The best shape of cluster for the Hubbard model on the square-hexagon-dodecagon lattice at n = 1

Spin-½ electrons move on an infinite two-dimensional lattice with sites A, B, C, D, E, F, G, L, M, O, Q and R in each cell. Each cell's bonds, with the far end's cell offset in brackets, are of three types:
  α: A–B, C–D, E–F, G–L, M–O, Q–R
  β: A–R, B–C, D–E, F–G, L–M, O–Q
  γ: A–F(1,0), R–G(1,0), B–M(0,1), C–L(0,1), O–E(1,−1), Q–D(1,−1)
Each site has three bonds.

  H = −Σ_bonds t T_ij + Σ_sites (U/2) q_i²,

with T_ij = Σ_σ (c†_iσ c_jσ + h.c.) and q_i = n_i − 1. Here t = 1 and U = 4. There is n = 1 electron per site, and e is the ground-state energy per site.

Which of these clusters of five sites gives the highest lower bound on e? Sites are named by position, so B10 is site B of cell (1,0).
  (a) A00 B00 C00 D00 F10
  (b) A00 B00 C00 R00 L01
  (c) A00 B00 C00 G01 L01
  (d) A00 B00 C00 F10 G10
  (e) A00 B00 C00 D00 L01
  (f) A00 B00 C00 L01 F10
  (g) A00 B00 C00 M01 O01
  (h) A00 B00 C00 M01 F10
  (i) A00 B00 C00 L01 M01

Bounds are rounded outwards (lower ones down, upper ones up). Gaps come from the printed numbers.

Averaging a ground state over the lattice's symmetries keeps its energy and gives equivalent terms equal means. All sites are equivalent. So if a cluster operator h has the same total coefficient, for each type of term, as one cell of H, then 12e = ⟨h⟩, which is at least the lowest level λ of h over all sectors of particle number and Sᶻ. Particle–hole symmetry makes a chemical potential unnecessary. A cluster's means refer to the lowest state of h, or to a mixture if there are several. A cell has six α bonds, six β bonds and six γ bonds, so with the sites numbered as listed, equal weights are:
cluster | bonds | shape | weight of a bond (α, β, γ) | of a site
(a) | α 12 34, β 23, γ 15 | path | 3, 6, 6 | 12/5
(b) | α 12, β 14 23, γ 35 | path | 6, 3, 6 | 12/5
(c) | α 12 45, β 23, γ 35 | path | 3, 6, 6 | 12/5
(d) | α 12, β 23 45, γ 14 | path | 6, 3, 6 | 12/5
(e) | α 12 34, β 23, γ 35 | tree | 3, 6, 6 | 12/5
(f) | α 12, β 23, γ 15 34 | path | 6, 6, 3 | 12/5
(g) | α 12 45, β 23, γ 24 | tree | 3, 6, 6 | 12/5
(h) | α 12, β 23, γ 15 24 | tree | 6, 6, 3 | 12/5
(i) | α 12, β 23 45, γ 25 34 | 4-ring, one dangling site | 6, 3, 3 | 12/5

Upper bounds come from trial states. Uncorrelated sites, filled at random so as to minimize just the on-site terms, have energy 0. A Hartree–Fock state (local spins up to 0.36, hardly any net spin) gives e ≤ −0.6483. Separate strips holding 17/18 of the bonds, in matrix-product states of bond dimension 120, give e ≤ −0.6711. A gap is the distance from a lower bound to −0.6711, relative to the energy 0.6711 gained over the uncorrelated sites.

N lists the particle numbers in one optimal mixture, with uncertified probabilities.
cluster | equal weights | optimized weights | gap | N | seconds
(a) | −1.4781 | −1.3699 | 104% | 4 (0.132), 5 (0.735), 6 (0.133) | 0.2
(b) | −1.4781 | −1.3699 | 104% | 4 (0.132), 5 (0.735), 6 (0.133) | 0.1
(c) | −1.2895 | −1.1960 | 78% | 5 | <0.1
(d) | −1.2895 | −1.1960 | 78% | 5 | <0.1
(e) | −1.2437 | −0.9949 | 48% | 4 (0.07), 5 (0.86), 6 (0.07) | 0.1
(f) | −1.2895 | −1.1960 | 78% | 5 | <0.1
(g) | −1.2437 | −0.9949 | 48% | 4 (0.07), 5 (0.86), 6 (0.07) | 0.1
(h) | −1.2437 | −0.9949 | 48% | 4 (0.07), 5 (0.86), 6 (0.07) | 0.1
(i) | −1.1509 | −0.9616 | 43% | 5 | 0.1

Cluster (i) is best either way. Here a cluster with more bonds always gives the better optimized bound.

The weights of (b) round to
  h = −6 T_12 − 1.81 T_14 − 4.19 T_23 − 6 T_35 + 5.48 q_1² + 6.85 q_2² + 9.29 q_3² − 0.04 q_4² + 2.42 q_5².
With 0, 1, 2, … electrons the lowest levels are about 24.00, 8.47, −4.11, −11.11, −16.437, −16.439, −16.437, −11.11, −4.11, 8.47, 24.00. The proved minimum gives e ≥ −16.4388/12 = −1.3699.

The weights of (e) round to
  h = −0.26 T_12 − 5.74 T_34 − 6 T_23 − 6 T_35 − 0.12 q_1² + 1.93 q_2² + 21.49 q_3² + 0.29 q_4² + 0.41 q_5².
The levels are about 24.00, −1.72, −10.76, −11.71, −11.941, −11.937, −11.941, −11.71, −10.76, −1.72, 24.00. The proved minimum gives e ≥ −11.9412/12 = −0.9951. A separate certificate, not shown, has less rounded coefficients, and its own minimum over all particle numbers gives −0.9949.

For (i), h is the sum over rows of the coefficient times the average of the operators.
operators | equal share | mean at equal shares (uncertified) | optimized coefficient, rounded
T_ij on β bonds, total −6:
  T_23 | 1/2 | 0.47 | −5.2
  T_45 | 1/2 | 1.09 | −0.8
T_ij on γ bonds, total −6:
  T_25 | 1/2 | 0.47 | −5.2
  T_34 | 1/2 | 1.09 | −0.8
q_i², total 24:
  q_1² | 1/5 | 0.32 | 3.14
  q_2² | 1/5 | 0.34 | 18.52
  q_3² | 1/5 | 0.18 | 1.04
  q_4² | 1/5 | 0.25 | 0.27
  q_5² | 1/5 | 0.18 | 1.03
The terms that leave no choice add −6 T_12.
The levels are about 24.00, 1.16, −8.26, −10.10, −10.98, −11.538, −10.98, −10.10, −8.26, 1.16, 24.00. The proved minimum gives e ≥ −11.5381/12 ≥ −0.9616. Equal weights let ⟨T_34⟩ exceed ⟨T_25⟩ by 0.62, and the optimum brings both to about 0.89.

The gap 0.2905 of (i) splits among the terms of H by the difference of their uncertified means:
term | coefficient per site | mean in the bound | in the best trial state | part of the gap
T_ij on α bonds | −0.5 | 1.2001 | 0.7332 | 0.2335
T_ij on β bonds | −0.5 | 0.8931 | 0.6599 | 0.1166
T_ij on γ bonds | −0.5 | 0.8931 | 0.7873 | 0.0529
q_i² | 2 | 0.2658 | 0.2095 | −0.1126
These approximate parts add up to 0.2904.

Two shapes can share H, each adding its own λ. Pairing (i) with (a), (b), (c), (d), (e), (f), (g) or (h) gains nothing at this precision.

Result: −0.9616 ≤ e ≤ −0.6711, a gap of 43%. The lower bound comes from cluster (i), as worked above. The best mean-field energy found, −0.6483, is too high by 0.0228 to 0.3133.

With U tripled, the optimized bounds become (a) −0.6607, (b) −0.6607, (c) −0.5187, (d) −0.5187, (e) −0.4019, (f) −0.5187, (g) −0.4019, (h) −0.4019 and (i) −0.3895, so the lead is unchanged.